⁴⁷Ca in the f7/2–p3/2–p1/2–f5/2 shell model with a surface delta force, spin 1/2

⁴⁷Ca is modelled as seven neutrons outside an inert ⁴⁰Ca core, in the finite basis of the orbits 0f7/2, 1p3/2, 1p1/2 and 0f5/2 at ε = 0, 2.1, 4 and 6.5 MeV. They interact only through the surface delta force −4πA δ(Ω₁₂), with all radial integrals set to 1 and A = 0.4 MeV. Bound E, the lowest of the 415 levels with spin I = 1/2.

Bounds are rounded outwards (lower ones down, upper ones up). Gaps come from the printed numbers, and each set of other percentages is rounded to sum to 100%, counting any unlisted rest.

Some diagonal elements of the interaction V, in MeV:
f7/2–f7/2, J = 0, 2, 4, 6: −1.60, −0.38, −0.19, −0.09
f7/2–p3/2, J = 2…5: −0.82, 0, −0.25, 0
f7/2–p1/2, J = 3, 4: 0, −0.36
p3/2–p3/2, J = 0, 2: −0.80, −0.16
p3/2–p1/2, J = 1, 2: 0, −0.32
p1/2–p1/2, J = 0: −0.40
Between J = 0 pairs in f7/2, p3/2, p1/2, f5/2, V ≈ [−1.60, −1.13, −0.80, −1.39; −1.13, −0.80, −0.57, −0.98; −0.80, −0.57, −0.40, −0.69; −1.39, −0.98, −0.69, −1.20].

Average over all determinants of (f7/2)⁷. Pair counts times means of the unrounded V are 21·(−0.2286) for f7/2–f7/2. With Σε = 0, this centroid, taken without regard to spin, is −4.80.

H is the sum over 21 pairs of V + (ε₁ + ε₂)/6, whose lowest eigenvalues are at least −3.264 (J = 0), −1.921 (J = 2), −0.866 (J = 4) and −0.169 (J = 6). So E ≥ 21·(−3.264) ≥ −68.55. By Sasaki's bound one pair state holds at most (7 − 1)/2 = 3 pairs, so filling the multiplets gives E ≥ 3·(−3.264) + 15·(−1.921) + 3·(−0.866) ≥ −41.21.

Minimizing ⟨H⟩ over two-body density matrices that obey necessary conditions gives a lower bound. Coupled to good angular momentum, the matrix has 94 entries, with ⟨I²⟩ = 3/4. D, Q and G require ⟨O†O⟩ ≥ 0 for O = aa, a†a† and a†a, and T1 and T2 require ⟨O†O + OO†⟩ ≥ 0 for a†a†a† and a†a†a, in blocks labelled by the rank of O. Where a row's optimum clearly violates a block not yet imposed, one is named.
conditions | blocks, largest size | E ≥ | gap | violated eigenvalue | time
D | 7, 8 | −36.62 | 814% | G(1): −1.7 | 30 ms
DQ | 14, 8 | −36.62 | 814% | G(1): −1.7 | 50 ms
DG | 15, 13 | −7.06 | 75% | T1(5/2): −0.036 | 90 ms
DQG | 22, 13 | −7.06 | 75% | T1(5/2): −0.034 | 0.1 s
+T1 | 31, 28 | −7.02 | 74% | T2(3/2): −0.019 | 0.3 s
+T2 | 41, 89 | −6.88 | 71% | – | 3 s
From above, diagonalization (7,531 states, 2 s) gives −4.05. So −6.88 ≤ E ≤ −4.05 MeV, with the lower bound from the +T2 row, whose own certificate isn't printed. Gaps to that upper bound are shares of 4.00 MeV, the depth of V's lowest eigenvalue.

In the trial state, the DQG certificate's squares make up its gap of 3.01 MeV (G 84%, D 15%, Q 1%). Of its 8 G blocks, these matter most. Listed, from unrounded values, are the lowest eigenvalue at the DQ optimum, the MeV lost if the block is dropped, its squares' value in the trial state, and the main transitions in its leading square.
block | eigenvalue | loss | value | transitions
(3) | −1.66 | 1.5 | 1.05 | 37% f5/2→p1/2, 25% f5/2→f5/2, 15% f5/2→p3/2
(1) | −1.66 | 1.4 | 0.54 | 51% f5/2→p3/2, 26% f5/2→f5/2, 10% p1/2→p1/2
(2) | −1.57 | 0.13 | 0.41 | 33% f5/2→p3/2, 21% f5/2→f7/2, 13% p1/2→p3/2
(5) | −1.04 | 0.097 | 0.47 | 53% f7/2→f7/2, 41% p3/2→f7/2
(4) | −1.04 | 0.053 | 0.07 | 51% f5/2→f7/2, 23% f5/2→p3/2, 19% p1/2→f7/2

The orbits' occupations (uncertified), and the number of pairs in the fullest J = 0 state:
optimum | f7/2 | p3/2 | p1/2 | f5/2 | pairs
DQ | 3.79 | 1.32 | 0.59 | 1.29 | 11.88
DQG | 6.48 | 0.37 | 0.06 | 0.09 | 1.52
+T1 | 6.42 | 0.42 | 0.06 | 0.09 | 1.52
+T2 | 6.45 | 0.41 | 0.07 | 0.08 | 1.55
diagonalization | 5.69 | 1.16 | 0.10 | 0.05 | 0.49

The lowest level of each of these spins, with the same H, has these two lower bounds and upper bound:
I | DQG | +T2 | E ≤
1/2 | −7.06 | −6.88 | −4.05
3/2 | −6.99 | −6.78 | −4.96
5/2 | −6.85 | −6.60 | −3.84
7/2 | −6.64 | −6.33 | −5.77
9/2 | −6.34 | −5.92 | −3.67
11/2 | −5.90 | −5.28 | −3.59
13/2 | −5.23 | −4.41 | −3.17
These figures can't order I = 1/2, 3/2, 5/2 or 9/2 against I = 7/2. Above the I = 7/2 level, I = 11/2 lies at 0.49 to 2.74 and I = 13/2 lies at 1.36 to 3.16 MeV.